Error bounds on the electron repulsion of diformamide

Diformamide, C₂H₃NO₂, is the planar all-trans zigzag O–CH–NH–CH–O, numbered 1 to 5 in that order. Its chain bonds lie in the yz plane at ±30° to +y, with the even atoms towards +z, and all its angles are 120°. Its bonds, and their symmetric copies, are O1–C2 = 1.21, C2–N3 = 1.39, C–H = 1.09 and N–H = 1.01 Å. Ĥ is the Coulomb Hamiltonian of 6 π electrons (32 more are frozen) in 5 orbitals: π₁² π₂² π₃² of Hartree–Fock (RHF) in cc-pVDZ, and the 2 virtual π combinations closest to the STO-3G space. Its rounded integrals define a finite-basis problem, not the continuum one. Energies are in mEh, with totals counted from E(RHF) = −281.688 Eh. The Fock levels are π₁ −627 (37% on N3), π₂ −545 (32% each on O1 and O5), π₃ −429 (47% on N3), π₄ 202 (32% each on C2 and C4) and π₅ 291 (30% each on C2 and C4). Percentages are uncertified weights of orbitals on atoms and, below, of vectors in excitations i → a of the RHF determinant (only the largest are listed).

ψ is the lowest of 28 ¹A₁ states (in C₂v), and A is the electron repulsion, Σ1/r_ij over pairs of the 6 active electrons (in Eh). Operators are projected on these states. Atomic orbitals are the valence STO-3G functions, projected on the active orbitals and Löwdin-orthogonalized. Enclose ⟨A⟩ in ψ from the means E, a and standard deviations σ, Δ of Ĥ, A in trial states φ: the normalized Møller–Plesset wavefunctions through a given order. A sharp floor under the second level may be used. Bounds are rounded outwards. Widths are taken from the printed bounds; other table entries, intermediate steps and diagnostics use unrounded values.

As an exception, ratios quoted in the text come from the printed numbers. Bounds on sin θ are rounded up, and the worst-case cos θ down.

On the ¹A₁ states, verified factorizations give A₋ = 4.15 ≤ A ≤ A₊ = 5.95. The determinant's Δ² = 0.241² is 19% π₁ π₂ → π₄ π₅, 17% π₂ π₃ → π₄ π₅ and 13% π₂² → π₄², and its σ² = 219² is 23% π₁ π₂ → π₄ π₅, 21% π₂ π₃ → π₄ π₅ and 15% π₂² → π₄². The second ¹A₁ level (61% π₃ → π₅), rounded down, is β = 397. A verified Cholesky factorization of Ĥ − β plus a rank-one term proves that only ψ lies below it (this step needs the whole matrix, and is not timed below).

Write ψ = φ cos θ + χ sin θ, with χ ⊥ φ. Any admixture of levels above β adds to the spread of φ's energy, so (Temple, Eckart) tan θ ≤ σ/(β − E), which for order 1 is 85.69/(397 + 41.7): at worst, sin θ = 0.1918 and cos θ = 0.9814. If B ⪰ 0 has mean b in φ, Cauchy–Schwarz gives ⟨B⟩ ≥ ⟨ψ|B|φ⟩²/b ≥ (b cos θ − Δ sin θ)²/b for a positive bracket (Weinhold). Here a = 4.314 and Δ = 0.1938. For B = A − 4.15 the bracket is 0.164×0.9814 − 0.1938×0.1918 = 0.124, so ⟨A⟩ ≥ 4.15 + 0.124²/0.164 ≈ 4.24. For B = 5.95 − A the bracket is 1.636×0.9814 − 0.1938×0.1918 = 1.568, so ⟨A⟩ ≤ 5.95 − 1.568²/1.636 ≈ 4.45.

The same steps for each trial state, with the milliseconds taken to find it, give:
φ | dimension | ms | E | σ | a | Δ | sin θ ≤ | lower | upper
RHF | 1 | <0.1 | 0.0 | 219 | 4.369 | 0.241 | 0.484 | 4.17 | 4.94
order 1 | 16 | 0.1 | −41.7 | 85.7 | 4.314 | 0.194 | 0.192 | 4.24 | 4.45
order 2 | 28 | 0.2 | −48.7 | 39.0 | 4.297 | 0.181 | 0.0873 | 4.266 | 4.342
order 3 | 28 | 0.2 | −50.2 | 18.6 | 4.291 | 0.178 | 0.0416 | 4.276 | 4.309
order 4 | 28 | 0.3 | −50.5 | 9.07 | 4.289 | 0.176 | 0.0203 | 4.281 | 4.297
order 6 | 28 | 0.4 | −50.6 | 2.16 | 4.2872 | 0.175 | 0.00484 | 4.2855 | 4.2890
order 8 | 28 | 0.4 | −50.6 | 0.473 | 4.28704 | 0.175 | 0.00106 | 4.28666 | 4.28741

The RHF value, 4.368551, is first excluded by order 2, and order 8 proves that correlation in this space lowers ⟨A⟩ by 0.08114 to 0.08190 Eh. The width at order 8 is 0.92% of 0.0816, the distance from RHF's 4.3686 to the uncertified true 4.2870.

Diagonalization (uncertified) gives E₀ = −50.57 and ⟨A⟩ = 4.287036, and locates the slack. For some of the trial states, the table compares the bound on sin θ that an exact E₀ would allow with the true value, and then shows what the error χ is made of and how much it changes ⟨A⟩:
φ | E − E₀ | Eckart's √((E − E₀)/(β − E₀)) | true sin θ | χ | unsigned cosine of χ and (A − a)φ | linear term, sin 2θ ⟨χ, Aφ⟩ | ⟨A⟩ − a
order 1 | 8.9 | 0.15 | 0.11 | 64% doubles | 0.66 | −0.028 | −0.027
order 2 | 1.9 | 0.065 | 0.052 | 48% doubles | 0.55 | −0.010 | −0.010
order 3 | 0.40 | 0.030 | 0.024 | 40% doubles | 0.48 | −0.0040 | −0.0040
order 4 | 0.085 | 0.014 | 0.011 | 35% doubles | 0.41 | −0.0016 | −0.0015
order 6 | 0.0040 | 0.0030 | 0.0020 | 33% triples | 0.25 | −0.00018 | −0.00017

At order 2, the bound on sin θ is 1.7 times the truth: it allows for an error only 448 above E₀, while the root-mean-square excitation is 746.

With order 8's sin θ ≤ 0.00106, other observables are bounded too:
observable | range | RHF | a | Δ | lower | upper
O1–C2 spin correlation, the scalar product of the π spins on the two atoms, averaged over its C₂v images | [−0.75, 0.25] | −0.2784 | −0.3819 | 0.259 | −0.3825 | −0.3813
C2–N3 π bond order, ½(u†v + v†u) summed over spin, for their atomic p_x orbitals u and v, averaged over its C₂v images | [−0.71, 0.71] | 0.4337 | 0.4182 | 0.292 | 0.4175 | 0.4188

Varying O1–C2, with new orbitals, order 8 gives:
O1–C2 | β − E | σ | sin θ ≤ | range | a | Δ | lower | upper
1.10 Å | 514 | 0.287 | 0.000559 | [4.3, 6.12] | 4.43337 | 0.185 | 4.43315 | 4.43358
1.21 Å | 448 | 0.473 | 0.00106 | [4.15, 5.95] | 4.28704 | 0.175 | 4.28666 | 4.28741
1.30 Å | 386 | 0.668 | 0.00174 | [4.04, 5.82] | 4.1805 | 0.168 | 4.1799 | 4.1811
1.50 Å | 290 | 0.966 | 0.00333 | [3.83, 5.59] | 3.9861 | 0.161 | 3.9850 | 3.9872

So ⟨A⟩ falls at each step from 1.10 Å to 1.50 Å.